A sum of squares for free fermions on a graph of seven sites and ten bonds

The c are fermion operators, and n = c†c. There are N particles. Enclose the lowest eigenvalue E₀ of
  (a) H = −n₂ + (2c†₁c₂ + 2c†₂c₃ − c†₂c₄ − c†₂c₅ − c†₂c₆ − c†₂c₇ + 2c†₄c₅ + 2c†₄c₇ + 2c†₅c₆ + 2c†₆c₇ + h.c.); N = 2
  (b) H = −2n₁ − 2n₃ − (c†₁c₂ + c†₂c₃ − c†₂c₄ − c†₂c₅ − c†₂c₆ − c†₂c₇ − c†₄c₅ − c†₄c₇ − c†₅c₆ − c†₆c₇ + h.c.); N = 2
  (c) H = −2n₁ − 2n₃ − (c†₁c₂ + c†₂c₃ − 2c†₂c₄ − 2c†₂c₅ − 2c†₂c₆ − 2c†₂c₇ + c†₄c₅ + c†₄c₇ + c†₅c₆ + c†₆c₇ + h.c.); N = 3

Bounds are rounded outwards (lower ones down, upper ones up). Unless stated otherwise, percentages come from the rounded numbers as printed.

(a) The aim is to write the energy as a constant plus squares A†A, whose means cannot be negative. H is unchanged by complex conjugation and the site permutations (4 5 6 7), (1 3) and (4 6). Average the ground state over the group that these generate, and write ≃ between operators that then have equal means. Then H ≃ −n₂ + 8c†₁c₂ − 8c†₂c₄ + 16c†₄c₅. Take
  A₁ = c₂ − 4c₆ − 4c₇
    A₁†A₁ = n₂ + 16n₆ + 16n₇ − (4c†₂c₆ + 4c†₂c₇ − 16c†₆c₇ + h.c.) ≃ n₂ + 32n₄ − 16c†₂c₄ + 32c†₄c₅
  A₂ = c₂ + 2c₃
    A₂†A₂ = n₂ + 4n₃ + (2c†₂c₃ + h.c.) ≃ 4n₁ + n₂ + 4c†₁c₂
  (Σn − 2) ≃ −2 + 2n₁ + n₂ + 4n₄, whose mean is 0
Let W = A₁†A₁ + 4A₂†A₂ − 8(Σn − 2), and compare it with the energy term by term:
operator | coefficient in W | in 2H
c†₁c₂ | 4·4 = 16 | 16
c†₂c₄ | −16 | −16
c†₄c₅ | 32 | 32
n₂ | 1 + 4 − 8 = −3 | −2
n₄ | 32 − 8·4 = 0 | 0
n₁ | 4·4 − 8·2 = 0 | 0
1 | −8·(−2) = 16 | 0
So 2H ≃ W − 16 + n₂. As ⟨W⟩ ≥ 0 and products of n's have means in [0, 1] and the other terms in [−½, ½], E₀ ≥ −8.

For an upper bound, fill the orthogonal orbitals (−2, 4, −2, −2, 3, −2, 3) and (−2, 4, −2, 3, −2, 3, −2). Then γᵢⱼ = ⟨c†ᵢcⱼ⟩ is the sum of vᵢvⱼ/|v|² over the orbitals v, so γ₁₁ = γ₃₃ = 4/25, γ₂₂ = 16/25, γ₄₄ = γ₅₅ = γ₆₆ = γ₇₇ = 13/50, γ₁₂ = γ₂₃ = −8/25, γ₂₄ = γ₂₅ = γ₂₆ = γ₂₇ = 2/25, γ₄₅ = γ₄₇ = γ₅₆ = γ₆₇ = −6/25. This gives 8·(−8/25) − 8·(2/25) + 16·(−6/25) = −176/25 from the hopping and −16/25 from the site terms. So ⟨H⟩ = −7.68.

Hence −8 ≤ E₀ ≤ −7.68, a gap of 4.5% of the energy that the trial state gains by hopping (7.04). Numerically (uncertified) E₀ ≈ −7.6889, so the lower bound has 97% of the slack. Of the unrounded lower bound's slack in the ground state, in shares rounded to add up, the squares in turn hold under 1%, 3%, and the leftover terms 97%.

(b) Average as before. Then H ≃ −4n₁ − 4c†₁c₂ + 8c†₂c₄ + 8c†₄c₅. Take
  A₁ = c₂ + 2c₆ + 2c₇
    A₁†A₁ = n₂ + 4n₆ + 4n₇ + (2c†₂c₆ + 2c†₂c₇ + 4c†₆c₇ + h.c.) ≃ n₂ + 8n₄ + 8c†₂c₄ + 8c†₄c₅
  A₂ = c₁ − 2c₂ + c₃
    A₂†A₂ = n₁ + 4n₂ + n₃ − (2c†₁c₂ − c†₁c₃ + 2c†₂c₃ + h.c.) ≃ 2n₁ + 4n₂ − 8c†₁c₂ + 2c†₁c₃
  A₃ = c†₁ + c†₂ + c†₃
    A₃†A₃ = 3 − n₁ − n₂ − n₃ − (c†₁c₂ + c†₁c₃ + c†₂c₃ + h.c.) ≃ 3 − 2n₁ − n₂ − 4c†₁c₂ − 2c†₁c₃
  (Σn − 2) ≃ −2 + 2n₁ + n₂ + 4n₄, whose mean is 0
Let W = 3A₁†A₁ + A₂†A₂ + A₃†A₃ − 6(Σn − 2):
operator | in W | in 3H
c†₁c₂ | −8 − 4 = −12 | −12
c†₂c₄ | 3·8 = 24 | 24
c†₄c₅ | 3·8 = 24 | 24
n₁ | 2 − 2 − 6·2 = −12 | −12
n₂ | 3 + 4 − 1 − 6 = 0 | 0
n₄ | 3·8 − 6·4 = 0 | 0
c†₁c₃ | 2 − 2 = 0 | 0
1 | 3 − 6·(−2) = 15 | 0
So 3H ≃ W − 15. As ⟨W⟩ ≥ 0, E₀ ≥ −5.

For an upper bound, fill the orthogonal orbitals (2, 0, −1, −1, 1, −1, 1) and (3, 3, 4, 0, −1, 0, −1). Then γ₁₁ = 25/36, γ₂₂ = γ₁₂ = 1/4, γ₃₃ = 5/9, γ₄₄ = γ₆₆ = 1/9, γ₅₅ = γ₇₇ = 5/36, γ₂₃ = 1/3, γ₂₄ = γ₂₆ = 0, γ₂₅ = γ₂₇ = −1/12, γ₄₅ = γ₄₇ = γ₅₆ = γ₆₇ = −1/9. This gives −2·(1/4) − 2·(1/3) + 4·(−1/12) + 8·(−1/9) = −43/18 from the hopping and −2·(25/36) − 2·(5/9) = −5/2 from the site terms. So ⟨H⟩ = −44/9 ≤ −4.8888.

Hence −5 ≤ E₀ ≤ −4.8888, a gap of 4.7% of the energy that the trial state gains by hopping (2.389). Numerically E₀ ≈ −4.9392, so the lower bound has 55% of the slack. The squares hold 17%, 3%, 80%.

(c) Average as before. Then H ≃ −4n₁ − 4c†₁c₂ + 16c†₂c₄ − 8c†₄c₅. Take
  A₁ = c₁ − 5c₂ + c₃ − c₄ + 2c₅ − 9c₆
    A₁†A₁ = n₁ + 25n₂ + n₃ + n₄ + 4n₅ + 81n₆ − (5c†₁c₂ − c†₁c₃ + c†₁c₄ − 2c†₁c₅ + 9c†₁c₆ + 5c†₂c₃ − 5c†₂c₄ + 10c†₂c₅ − 45c†₂c₆ + c†₃c₄ − 2c†₃c₅ + 9c†₃c₆ + 2c†₄c₅ − 9c†₄c₆ + 18c†₅c₆ + h.c.) ≃ 2n₁ + 25n₂ + 86n₄ − 20c†₁c₂ + 2c†₁c₃ − 32c†₁c₄ + 80c†₂c₄ − 40c†₄c₅ + 18c†₄c₆
  A₂ = c†₁ + 4c†₂ + c†₃ − 2c†₄ − 2c†₅ − 2c†₆ − 2c†₇
    A₂†A₂ = 34 − n₁ − 16n₂ − n₃ − 4n₄ − 4n₅ − 4n₆ − 4n₇ − (4c†₁c₂ + c†₁c₃ − 2c†₁c₄ − 2c†₁c₅ − 2c†₁c₆ − 2c†₁c₇ + 4c†₂c₃ − 8c†₂c₄ − 8c†₂c₅ − 8c†₂c₆ − 8c†₂c₇ − 2c†₃c₄ − 2c†₃c₅ − 2c†₃c₆ − 2c†₃c₇ + 4c†₄c₅ + 4c†₄c₆ + 4c†₄c₇ + 4c†₅c₆ + 4c†₅c₇ + 4c†₆c₇ + h.c.) ≃ 34 − 2n₁ − 16n₂ − 16n₄ − 16c†₁c₂ − 2c†₁c₃ + 32c†₁c₄ + 64c†₂c₄ − 32c†₄c₅ − 16c†₄c₆
  (Σn − 3) ≃ −3 + 2n₁ + n₂ + 4n₄, whose mean is 0
Let W = 2A₁†A₁ + 2A₂†A₂ − 35(Σn − 3):
operator | in W | in 18H
c†₁c₂ | 2·(−20) + 2·(−16) = −72 | −72
c†₂c₄ | 2·80 + 2·64 = 288 | 288
c†₄c₅ | 2·(−40) + 2·(−32) = −144 | −144
n₁ | 2·2 + 2·(−2) − 35·2 = −70 | −72
c†₁c₃ | 2·2 + 2·(−2) = 0 | 0
c†₁c₄ | 2·(−32) + 2·32 = 0 | 0
n₂ | 2·25 + 2·(−16) − 35 = −17 | 0
n₄ | 2·86 + 2·(−16) − 35·4 = 0 | 0
c†₄c₆ | 2·18 + 2·(−16) = 4 | 0
1 | 2·34 − 35·(−3) = 173 | 0
So 18H ≃ W − 173 − 2n₁ + 17n₂ − 4c†₄c₆. Thus E₀ ≥ (−173 − 2 − 2)/18 = −59/6 ≥ −9.8334.

For an upper bound, fill the orthogonal orbitals (0, 2, 2, −1, −1, −1, −1), (0, −1, 3, 1, 1, 1, 1) and (1, 0, 0, 0, 0, 0, 0). Then γ₁₁ = 1, γ₂₂ = 17/42, γ₃₃ = 41/42, γ₄₄ = γ₅₅ = γ₆₆ = γ₇₇ = γ₄₅ = γ₄₇ = γ₅₆ = γ₆₇ = 13/84, γ₁₂ = 0, γ₂₃ = 5/42, γ₂₄ = γ₂₅ = γ₂₆ = γ₂₇ = −5/21. This gives −2·(5/42) + 16·(−5/21) − 8·(13/84) = −37/7 from the hopping and −2 − 2·(41/42) = −83/21 from the site terms. So ⟨H⟩ = −194/21 ≤ −9.2380.

Hence −9.8334 ≤ E₀ ≤ −9.2380, a gap of 11% of the energy that the trial state gains by hopping (5.286). Numerically E₀ ≈ −9.3589, so the lower bound has 80% of the slack. The squares hold 1%, 6%, and the leftover terms 93%.